Sturmian bounds for H₆⁵⁺ as a 3-pointed star

Nuclei 1–3 (charge 1) are at height z = 0, 1.2 from the z axis, at azimuths 0°, 120° and 240°; nuclei 4–6 (charge 1) are at height z = 0, 2 from the z axis, at azimuths 60°, 180° and 300°. They are held fixed. An electron in ℝ³, at distances r₁, …, r₆ from them, has H = −½Δ − 1/r₁ − … − 1/r₆ in atomic units. We enclose its ground energy E.

Bounds are rounded outwards (lower ones down, upper ones up), and the ratios Mv/v up for E's lower bound and down for its upper one. Gaps and percentages of −E come from the printed bounds.

The point group D₃h makes the sites within {1–3} and {4–6} equivalent. The table gives the distances Rᵢⱼ, the potential of the other charges Zⱼ, and ⟨H⟩ (rounded up) in each nucleus's own 1s orbital. Distances, overlaps and matrices are shown rounded, but used unrounded.
site | to 1 | to 2 | to 3 | to 4 | to 5 | to 6 | Σ Zⱼ/Rᵢⱼ | 1s energy
1 | 0 | 2.08 | 2.08 | 1.74 | 3.2 | 1.74 | 2.42 | −2.77
4 | 1.74 | 1.74 | 3.2 | 0 | 3.46 | 3.46 | 2.04 | −2.43
Site 1 gives E ≤ −2.77, and merging all 6 units of charge gives E ≥ −18.

In the inner product of −½Δ + k²/2, k/rᵢ = Σₙ Pᵢₙ/n, where Pᵢₙ projects on the n² Sturmians of shell n about site i (hydrogen orbitals, all with exponent k). So H ≥ −k²/2 exactly when K = Σ ZᵢPᵢₙ/n is at most k (Birman–Schwinger). Past shell N, replacing 1/n by 1/(N+1) raises K and gives a lower bound on E, while replacing it by 0 gives an upper bound. As Σₙ Pᵢₙ = 1, either leaves a finite matrix.

For N = 1, K ≤ 3 + ½Σ ZᵢPᵢ₁, and that sum's nonzero eigenvalues are those of Mᵢⱼ = S(Rᵢⱼ)Zⱼ, with the overlap S(R) = (1+kR)e^(−kR). For a positive v, the top one lies between the least and greatest (Mv)ᵢ/vᵢ (Collatz–Wielandt). At k = 3.6, S(1.74) = 0.014, S(2.08) = 0.0048 and the rest are under 0.0005. Here are M, with its columns summed over equivalent sites, and a v:
M | 1–3 | 4–6 | v | Mv/v
1 | 1.010 | 0.027 | 1 | 1.038
4 | 0.027 | 1.000 | 1 | 1.028
So K ≤ 3 + 1.038/2 ≤ 3.6, and E ≥ −6.48.
For the upper bound, K ≥ Σ ZᵢPᵢ₁. At k = 1.63, S(1.74) = 0.224, S(2.08) = 0.148, S(3.2) = 0.034 and S(3.46) = 0.023. Here are M, with its columns summed over equivalent sites, and a v:
M | 1–3 | 4–6 | v | Mv/v
1 | 1.296 | 0.482 | 4 | 1.657
4 | 0.482 | 1.047 | 3 | 1.689
So K reaches 1.657 ≥ 1.63, and E ≤ −1.32845.

For N = 2, K ≤ 2 + Σ Zᵢ(2Pᵢ₁/3 + Pᵢ₂/6). The ground state is positive, hence symmetric, which leaves 6 functions: the 1s, the 2s and the 2p that points away from the centroid, each summed over equivalent sites and divided by the root of their number. With w = kR, overlaps along a bond are e^(−w) times −2w²/3 (1s, 2s), 1+w−2w²/3+w³/3 (2s, 2s), 2w(1+w)/3 (1s, facing 2p), w(1+w−w²)/3 (2s, facing 2p), 1+w−w³/3 (parallel 2pσ) and 1+w+w²/3 (2pπ). At k = 2.8, let G be the Gram matrix, and d be 2.8 − 2 divided by 2Zᵢ/3 or Zᵢ/6. Then G ≤ diag(d) proves K ≤ k.
G | 1s on 1–3 | 2s on 1–3 | 2p on 1–3 | 1s on 4–6 | 2s on 4–6 | 2p on 4–6 | d
1s on 1–3 | 1.040 | −0.134 | −0.136 | 0.090 | −0.248 | −0.241 | 1.2
2s on 1–3 | −0.134 | 1.297 | 0.270 | −0.248 | 0.462 | 0.383 | 4.8
2p on 1–3 | −0.136 | 0.270 | 1.289 | −0.041 | 0.078 | 0.200 | 4.8
1s on 4–6 | 0.090 | −0.248 | −0.041 | 1.001 | −0.008 | −0.007 | 1.2
2s on 4–6 | −0.248 | 0.462 | 0.078 | −0.008 | 1.031 | 0.029 | 4.8
2p on 4–6 | −0.241 | 0.383 | 0.200 | −0.007 | 0.029 | 1.028 | 4.8
diag(d) − G has the positive pivots 0.160, 3.39, 3.35, 0.109, 2.73 and 2.40, so E ≥ −3.92.

More shells, with k tuned, give these bounds in interval arithmetic. Only functions invariant under D₃h are needed, as the ground state is positive.
N | functions | tail 6/(N+1) | lower | upper | gap/(−E) | time
1 | 2 | 3 | −6.20 | −1.36 | 151% | 10 ms
2 | 6 | 2 | −3.88 | −2.06 | 57% | 10 ms
3 | 14 | 3/2 | −3.36 | −2.68 | 21% | 10 ms
4 | 26 | 6/5 | −3.25 | −3.02 | 7.2% | 10 ms
6 | 68 | 6/7 | −3.211 | −3.174 | 1.2% | 20 ms
8 | 140 | 2/3 | −3.204 | −3.188 | 0.50% | 30 ms
12 | 406 | 6/13 | −3.1997 | −3.1949 | 0.15% | 0.1 s
16 | 888 | 6/17 | −3.1988 | −3.1966 | 0.069% | 0.7 s
20 | 1650 | 2/7 | −3.1984 | −3.1972 | 0.038% | 2.6 s
From N = 12 to 20 the gap falls like N^−2.7. The upper bound passes site 1's −2.77 by N = 4. An uncertified Ritz calculation in 294 Gaussians gives −3.1979.

A cut only misprices the weight beyond it. Here, uncertified, are the N = 20 trial state's weights ⟨Pᵢₙ⟩ in percent, the Gaussians' ⟨1/rᵢ⟩ = −∂E/∂Zᵢ, and the same derivative of the N = 2 lower bound.
site | n=1 | 2 | 3 | 4 | 5 | n>5 | ⟨1/rᵢ⟩ | at N=2
1 | 21.2 | 29.3 | 28.3 | 14.8 | 3.5 | 2.9 | 0.768 | 1.16
4 | 5.9 | 16.0 | 29.2 | 27.2 | 13.2 | 8.5 | 0.526 | 0.979
So ⟨−½Δ⟩ ≈ −3.198 + 3×0.768 + 3×0.526 ≈ 0.68. Cutting only some sites from 16 shells to 2 drops the lower bound from −3.199 to −3.526 for {4–6} (10% of −E) and −3.341 for {1–3} (4.4%).

Multiplying every length by t, at N = 16, with the nuclear repulsion U ≥ 6.688/t:
t | E | gap/(−E) | E + U at least
0.25 | [−8.3751, −8.3739] | 0.014% | 18.3
0.5 | [−5.3704, −5.3688] | 0.030% | 8.00
0.75 | [−3.9939, −3.9921] | 0.045% | 4.92
1 | [−3.1988, −3.1966] | 0.069% | 3.48
1.25 | [−2.6796, −2.6768] | 0.10% | 2.67
1.5 | [−2.3140, −2.3106] | 0.15% | 2.14
2 | [−1.8357, −1.8299] | 0.32% | 1.50
E rises with t (Lieb–Simon), so each row's lower bound holds out to the next, starting from −18 at t = 0. That keeps E + U above hydrogen's −0.5 for all t ≤ 2.